Rydberg blockade on a 15-site patch of the kagome lattice, at detuning Δ = 0

15 atoms sit on a triangular grid of spacing 1 (dots are empty):
   1   2   3   .
 4   .   5   .
   6   7   8   9
 .  10   .  11
   .  12  13  14
 .   .  15   .
A radius of 1.3 blockades 22 pairs: 1–2, 1–4, 2–3, 2–5, 3–5, 4–6, 5–7, 5–8, 6–7, 6–10, 7–8, 7–10, 8–9, 8–11, 9–11, 10–12, 11–13, 11–14, 12–13, 12–15, 13–14, 13–15. No such pair may be doubly excited. In units of half the Rabi frequency, H = −Σ σˣᵢ − Δk on the allowed configurations, where k counts excited atoms and Δ = 0. Bound the lowest energy E₀.

Bounds, including those on Hψ/ψ, ⟨k⟩ and the cliques' levels, are rounded outwards (lower ones down, upper ones up). Widths come from the printed bounds.

Keeping the blockade only inside the cliques {1,4}, {2,3,5}, {6,7,10}, {8,9,11}, {12,13,15}, {14} enlarges the space, which can only lower the energy. Each clique is then a superatom whose drive grows as √size, with lowest level −√3 > −1.733, −√2 > −1.415 and −√1 = −1, so E₀ ≥ −4×1.733 − 1.415 − 1 = −9.347.

Off-diagonal elements are ≤ 0, so E₀ ≥ min Hψ/ψ for any ψ > 0 (Barta). The N(k) configurations with k excitations leave at most F(k) atoms free to be excited. Take ψ = 0.65ᵏ. Then Hψ/ψ (last column) is lowest for an excited set that leaves the most free:
k | N | such a set | its free atoms | F | −k/0.65 − 0.65F ≥
0 | 1 | {} | {1…15} | 15 | −9.75
1 | 15 | {1} | {3,5…15} | 12 | −9.34
2 | 83 | {1,3} | {6…15} | 10 | −9.58
3 | 211 | {9,14,15} | {1…7,10} | 8 | −9.82
4 | 250 | {1,3,9,14} | {6,7,10,12,15} | 5 | −9.41
5 | 125 | {1,3,9,14,15} | {6,7,10} | 3 | −9.65
6 | 20 | {1,3,6,8,12,14} | {} | 0 | −9.24
So this ψ gives E₀ ≥ −9.82. From above, ψ = 0.6ᵏ weights the rows by N×0.36ᵏ ≈ 1, 5.40, 10.8, 9.84, 4.20, 0.756, 0.0435. The unrounded weights give ⟨k⟩ ≥ 2.415, so E₀ ≤ −(2/0.6)⟨k⟩ ≤ −8.05.

Now let ψ be any function of k. Barta gives E₀ ≥ −9.59 if every ratio r(k) = ψ(k+1)/ψ(k) has F(k)r(k) ≤ 9.59 − k/r(k−1). Rounding each down:
  r(0) = 9.59/15 → 0.6393
  r(1) = (9.59 − 1/0.6393)/12 → 0.6688
  r(2) = (9.59 − 2/0.6688)/10 → 0.6599
  r(3) = (9.59 − 3/0.6599)/8 → 0.6304
  r(4) = (9.59 − 4/0.6304)/5 → 0.6489
  r(5) = (9.59 − 5/0.6489)/3 → 0.6282
and finally 9.59 − 6/0.6282 ≈ 0.039 ≥ 0. This is a tridiagonal eigenproblem with squared off-diagonals (k+1)F(k) = 15, 24, 30, 32, 25, 18. Rayleigh's upper bound replaces F(k) by its mean (k+1)N(k+1)/N(k), giving 15, 2²×83/15 ≈ 22.1, 3²×211/83 ≈ 22.9, 4²×250/211 ≈ 19.0, 5²×125/250 ≈ 12.5, 6²×20/125 ≈ 5.76.

Or each excited atom brings its own factor:
atoms | neighbours | factor | true occupation ≈
1 | 1: {2,4} | 0.71 | 0.23
3 | 3: {2,5} | 0.59 | 0.26
4 | 4: {1,6} | 0.71 | 0.20
9 | 9: {8,11} | 0.68 | 0.30
14 | 14: {11,13} | 0.85 | 0.35
15 | 15: {12,13} | 0.66 | 0.28
2 | 2: {1,3,5} | 0.59 | 0.10
6 | 6: {4,7,10} | 0.59 | 0.13
10 | 10: {6,7,12} | 0.59 | 0.17
12 | 12: {10,13,15} | 0.66 | 0.13
5 | 5: {2,3,7,8} | 0.55 | 0.09
7 | 7: {5,6,8,10} | 0.55 | 0.12
8 | 8: {5,7,9,11} | 0.63 | 0.10
11 | 11: {8,9,13,14} | 0.38 | 0.05
13 | 13: {11,12,14,15} | 0.37 | 0.05
Of the 705 configurations, none is worse than the first of these three:
  none excited, all free: −2×0.71 − 4×0.59 − 2×0.55 − 0.63 − 0.68 − 0.38 − 2×0.66 − 0.37 − 0.85 ≥ −9.110
  {5,9,10,13} excited, {1,4} free: −1/0.55 − 1/0.68 − 1/0.59 − 1/0.37 − 2×0.71 ≥ −9.107
  {3,7,9,13} excited, {1,4} free: −1/0.59 − 1/0.55 − 1/0.68 − 1/0.37 − 2×0.71 ≥ −9.107
So E₀ ≥ −9.110, against −9.82 with one factor.

Barta's and Rayleigh's bounds, each optimized separately, with parameters counted after symmetry and widths relative to the 8.2469 that driving provably gains:
  ψ(k), from the two tridiagonal eigenvalues (6 parameters): [−9.5888, −8.0650], 18%
  a factor per excited atom (15 parameters): [−9.0953, −8.2245], 11%
  × a function of k (20 parameters): [−8.8257, −8.2289], 7.2%
  × a factor per free atom (31 parameters, 0.2 s): [−8.3333, −8.2461], 1.1%
  × pair factors at distance 2 in the blockade graph (50 parameters, 0.4 s): [−8.3150, −8.2462], 0.83%
  eigenvector (all 705 configurations): [−8.2470, −8.2469]

Elsewhere ψ(k) gives [−3.26, −3.12] at Δ = −4, [−17.50, −14.99] at Δ = 2 and [−120.89, −120.28] at Δ = 20. For large Δ the ends approach −6Δ − 18/Δ and −6Δ − 5.76/Δ.